Order of two Bloch levels at Γ in a monoclinic lattice with space group P2/c

A particle in the infinite continuum has H = −∇² + V, with

V = 0.5 C₁ − 0.5 C₂ + 0.5 C₃
C₁ = cos x
C₂ = cos x cos y
C₃ = sin(x + z) sin y

The coordinates are the phases bᵢ·r of the cell's reciprocal basis, so ∇² = ∂x² + 0.5∂x∂z + 0.75∂y² + 2∂z², with energies in units of ħ²b₁²/2m. Reciprocal vectors G = (h, j, l) have integer entries, and |G|² = h² + 0.5hl + 0.75j² + 2l².

At Bloch vector k = (0, 0, 0), sector A is odd under (x, y, z) → (x, −y, z + π) and (−x, −y, −z). Sector B is even under (x, −y, z + π) and (−x, −y, −z). Bound their lowest levels, E_A and E_B, and Δ = E_B − E_A.

Bounds are rounded outwards (lower ones down, upper ones up). Percentages, and bounds on Δ for this V, come from the printed numbers.

Term by term V ≥ −(0.5×1 + 0.5×1 + 0.5×1) = −1.5, and subdividing the cell proves V ≥ v = −1.21.

Sector A has symmetrized waves of kinetic energy 0.75, 1.75, 2, …, of which twelve are needed.

function | kinetic energy t | mean square
f₁ = sin y | 0.75 | 1/2
f₂ = cos x sin y | 1.75 | 1/4
f₃ = sin z | 2 | 1/2
f₄ = sin 2y | 3 | 1/2
f₅ = sin(x + z) | 3.5 | 1/2
f₆ = cos x sin 2y | 4 | 1/4
f₇ = cos 2x sin y | 4.75 | 1/4
f₈ = cos 2y sin z | 5 | 1/4
f₉ = sin(x + z) cos 2y | 6.5 | 1/4
f₁₀ = cos 2x sin 2y | 7 | 1/4
f₁₁ = sin(2x + z) | 7 | 1/2
f₁₂ = sin(2x + z) cos 2y | 10 | 1/4

C₁f₁ = f₂
C₂f₁ = (1/2) f₆
C₃f₁ = (1/2) f₅ − (1/2) f₉
Vf₁ = 0.5 f₂ + 0.25 f₅ − 0.25 f₆ − 0.25 f₉
C₁f₂ = (1/2) f₁ + (1/2) f₇
C₂f₂ = (1/4) f₄ + (1/4) f₁₀
C₃f₂ = (1/4) f₃ − (1/4) f₈ + (1/4) f₁₁ − (1/4) f₁₂
Vf₂ = 0.25 f₁ + 0.125 f₃ − 0.125 f₄ + 0.25 f₇ − 0.125 f₈ − 0.125 f₁₀ + 0.125 f₁₁ − 0.125 f₁₂

So f₁ has energy θ = 0.75, and squared couplings (after normalization) w₂ = 0.5²/2 = 0.125, w₅ = 0.25² = 0.0625, w₆ = 0.25²/2 = 0.03125 and w₉ = 0.25²/2 = 0.03125. Orthogonal to f₁ and f₂, H ≥ t + v ≥ 2 − 1.21 = 0.79. So E = 0.565 is a lower bound if the Schur complement of H − E on f₁ and f₂ is nonnegative. Each other function lowers that by at most the product of its couplings over t + v − E, which leaves 1/2 × [[a, b], [b, c]], with
a = 0.185 − 0.0625/1.725 − 0.03125/2.225 − 0.03125/4.725 ≥ 0.1281
c = 0.5925 − 0.015625/0.225 − 0.015625/1.225 − 0.03125/2.975 − 0.0078125/3.225 − 0.0234375/5.225 − 0.0078125/8.225 ≥ 0.4919
b = 0.25
As a > 0 and ac ≥ b², E_A ≥ 0.565. From above, f₁ + u f₂ has energy (0.75 + 0.5 u + 0.875 u²)/(1 + 0.5 u²), and u = −0.45 gives E_A ≤ 0.638.

Sector B starts at t = 0, 0.75, 1, …, of which nine are needed.

function | t | mean square
g₁ = 1 | 0 | 1
g₂ = cos y | 0.75 | 1/2
g₃ = cos x | 1 | 1/2
g₄ = cos x cos y | 1.75 | 1/4
g₅ = sin y sin z | 2.75 | 1/4
g₆ = cos 2x | 4 | 1/2
g₇ = sin(x + z) sin y | 4.25 | 1/4
g₈ = cos 2x cos y | 4.75 | 1/4
g₉ = sin(2x + z) sin y | 7.75 | 1/4

C₁g₁ = g₃
C₂g₁ = g₄
C₃g₁ = g₇
Vg₁ = 0.5 g₃ − 0.5 g₄ + 0.5 g₇
C₁g₃ = (1/2) g₁ + (1/2) g₆
C₂g₃ = (1/2) g₂ + (1/2) g₈
C₃g₃ = (1/2) g₅ + (1/2) g₉
Vg₃ = 0.25 g₁ − 0.25 g₂ + 0.25 g₅ + 0.25 g₆ − 0.25 g₈ + 0.25 g₉

Here θ = 0, and w₃ = 0.5²/2 = 0.125, w₄ = 0.5²/4 = 0.0625 and w₇ = 0.5²/4 = 0.0625. Keeping g₁ and g₃, with E = −0.513 below 0.75 − 1.21:
a = 0.513 − 0.0625/1.053 − 0.0625/3.553 ≥ 0.436
c = 0.7565 − 0.03125/0.053 − 0.015625/2.053 − 0.03125/3.303 − 0.015625/4.053 − 0.015625/7.053 ≥ 0.1437
b = 0.25
As a > 0 and ac ≥ b², E_B ≥ −0.513. From above, g₁ + u g₃ has energy (0.5 u + 0.5 u²)/(1 + 0.5 u²), and u = −0.45 gives E_B ≤ −0.112.

So far −1.151 ≤ Δ ≤ −0.677, which already puts B lower. Now let P project on a sector's n functions of least kinetic energy, listed above or not. Ritz's upper bound ignores the rest. Schur's lower bound keeps the couplings to them, but lowers V to −1.21 among them. Aronszajn's lowers W = V + 1.21 ≥ 0 to WP(PWP)⁻¹PW, and also bounds the second level, which Temple's inequality needs.

sector | n | Ritz (upper) | Schur | Aronszajn | Temple | (upper − best lower)/splitting | time
A | 1 | 0.75 | 0.25 | 0.32 | −5.51 | 56% | 6 ms
A | 3 | 0.636 | 0.573 | 0.578 | 0.417 | 7.5% | 4 ms
A | 7 | 0.635 | 0.572 | 0.579 | 0.500 | 7.2% | 6 ms
A | 16 | 0.5962 | 0.5940 | 0.5941 | 0.5848 | 0.27% | 6 ms
A | 36 | 0.594501 | 0.594451 | 0.594452 | 0.593922 | 0.0063% | 9 ms
A | 80 | 0.5944571 | 0.5944557 | 0.5944557 | 0.5944348 | 0.00018% | 19 ms
B | 1 | 0.00 | −0.51 | −0.47 | no bound | 61% | 6 ms
B | 3 | −0.11 | −0.25 | −0.23 | −0.39 | 16% | 5 ms
B | 7 | −0.160 | −0.186 | −0.184 | −0.274 | 3.1% | 6 ms
B | 16 | −0.17827 | −0.17919 | −0.17916 | −0.18689 | 0.12% | 7 ms
B | 36 | −0.179035 | −0.179053 | −0.179052 | −0.179345 | 0.0022% | 9 ms
B | 81 | −0.17905074 | −0.17905086 | −0.17905086 | −0.17905396 | 1.6×10⁻⁵% | 18 ms

Hence −0.77350796 ≤ Δ ≤ −0.77350644, and B is lower. Among all the levels at this k (uncertified), E_A is band 3 and E_B is band 1.

First-order perturbation theory gives Δ = −0.75. Second order gives 0.75 − 0.125/1 − 0.0625/2.75 − 0.03125/3.25 − 0.03125/5.75 ≈ 0.5872 for A, which is provably too low, by about 0.94% of |Δ|. For B it gives 0 − 0.125/1 − 0.0625/1.75 − 0.0625/4.25 ≈ −0.1754, which is provably too high, by about 0.47% of |Δ|.

By Hellmann–Feynman, ⟨C⟩ is a level's slope in that term's amplitude. Every term has mean 0 in f₁ and g₁. The means in the converged states are uncertified, and the last column is proved.

term | mean in state A | in state B | Δ without the term
C₁ | −0.43 | −0.46 | [−0.763, −0.762]
C₂ | 0.05 | 0.20 | [−0.735, −0.734]
C₃ | −0.12 | −0.06 | [−0.790, −0.789]